A nuclear rotor with a frozen quasiparticle at spin 33/2: bounds from sums of squares

A rigid core with rotational constants a_k = 4, 12, 3 carries a fixed angular momentum j = (0, 0, 9/2). Its energy is Σ a_k (S_k − j_k)², less the constant 60.75. On the 34 states of S = 33/2, with [S_x, S_y] = iS_z,
H = 4 S_x² + 12 S_y² + 3 S_z² − 27 S_z.
Bound the lowest eigenvalue E.

Bounds are rounded outwards (lower ones down, upper ones up). Gaps and percentages come from the printed numbers, unless stated otherwise.

A coherent state along the unit vector n has ⟨S_x²⟩ = 264 n_x² + 8.25, so ⟨H⟩ = 1056 n_x² + 3168 n_y² + 792 n_z² − 445.5 n_z + 156.75. At n = (0, 0, 1), E ≤ 503.3. At the unrounded minimum the curvatures of ⟨H⟩/S are 59.00 and 315.0, so harmonic fluctuations would lower its 503.25 by (√315.0 − √59.00)²/4, to 477.91 (uncertified). With m the projection on the unrounded best n, the states m = 31/2 and 29/2 lie 187 and 364 above m = 33/2, and |⟨33/2|H|29/2⟩| ≈ 91.9. Mixing m ≥ 29/2 gives E ≤ 481.36, m ≥ 25/2 gives E ≤ 477.44, m ≥ 17/2 gives E ≤ 476.58 and m ≥ 1/2 gives E ≤ 476.55.

Berezin–Lieb. H is an integral over coherent-state projectors, which resolve the identity, of a function found by S_x → 17.5 n_x and S_x² → 17.5·18 n_x² − 8.75. So E is at least that function's minimum on the sphere. The function is 1260 n_x² + 3780 n_y² + 945 n_z² − 472.5 n_z − 166.25. Adding −708.75 (n² − 1) and completing squares, E ≥ −166.25 + 708.75 − 236.25²/236.25 ≥ 306.2.

Real squares. Adding −2.2 times the Casimir S_x² + S_y² + S_z² = 288.75 gives H − 635.25 = 1.8 S_x² + 9.8 S_y² + 0.8 S_z² − 27 S_z. Completing each square, E ≥ 635.25 − 13.5²/0.8 ≥ 407.4. Equality would need the sharp values S_x = 0, S_y = 0 and S_z ≈ 16.9, against ΔS_x ΔS_y ≥ |⟨S_z⟩|/2 ≈ 8.45.

Complex squares are positive too, and bring in the commutators:
A = 1.7 S_x + 4.06 iS_y, A†A = 2.89 S_x² + 16.4836 S_y² − 6.902 S_z,
B = 0.7 S_z − 11.47, B†B = 0.49 S_z² − 16.058 S_z + 131.5609.
With −2.3 times the Casimir,
H − 664.125 = 1.7 S_x² + 9.7 S_y² + 0.7 S_z² − 27 S_z = A†A/1.7 + B†B/0.7 + r S_y² − 11.47²/0.7,
where r = 9.7 − 4.06²/1.7 ≈ 0.0038 > 0. So E ≥ 664.125 − 11.47²/0.7 ≥ 476.18.

Diagonalization gives E ≤ 476.5450, which is about 26.7 below the best coherent state's 503.25. Gaps are shares of that 26.7. The ground state's unrounded moments give ⟨A†A/1.7⟩ ≈ 0.0096, ⟨B†B/0.7⟩ ≈ 0.34 and ⟨r S_y²⟩ ≈ 0.013. The harmonic estimate is too high by 5.1%. The best sums of squares of polynomials of degree d in the spin give these bounds, beside the (uncertified) moments of their dual solutions. Each row has its own certificate, which isn't printed, so d = 1 can beat the rounded squares above.
d | operators | E ≥ | gap | ⟨S_x²⟩ | ⟨S_y²⟩ | ⟨S_z²⟩ | ⟨S_z⟩ | time
1 | 4 | 476.1982 | 1.3% | 19.46 | 3.42 | 265.87 | 16.31 | 20 ms
2 | 9 | 476.5447 | 0.0011% | 19.16 | 3.47 | 266.12 | 16.30 | 70 ms
exact | – | 476.5449 | – | 19.16 | 3.47 | 266.12 | 16.30 | –

For other spins, with the linear terms multiplied by S/16.5, the energy, that scale and each method's gap are below. The row S = 33/2 uses the figures above, and the others unrounded ones.
S | E ≤ | scale | Berezin–Lieb | real squares | d = 1 | d = 2
4 | 47.0 | 6.86 | 652% | 237% | 4.0% | 0.17%
8 | 138.1 | 13.2 | 644% | 252% | 2.5% | 0.011%
33/2 | 476.6 | 26.7 | 638% | 259% | 1.3% | 0.0011%
33 | 1696.1 | 53.0 | 635% | 262% | 0.67% | ≤0.01%
66 | 6362.5 | 106 | 632% | 264% | 0.34% | ≤0.01%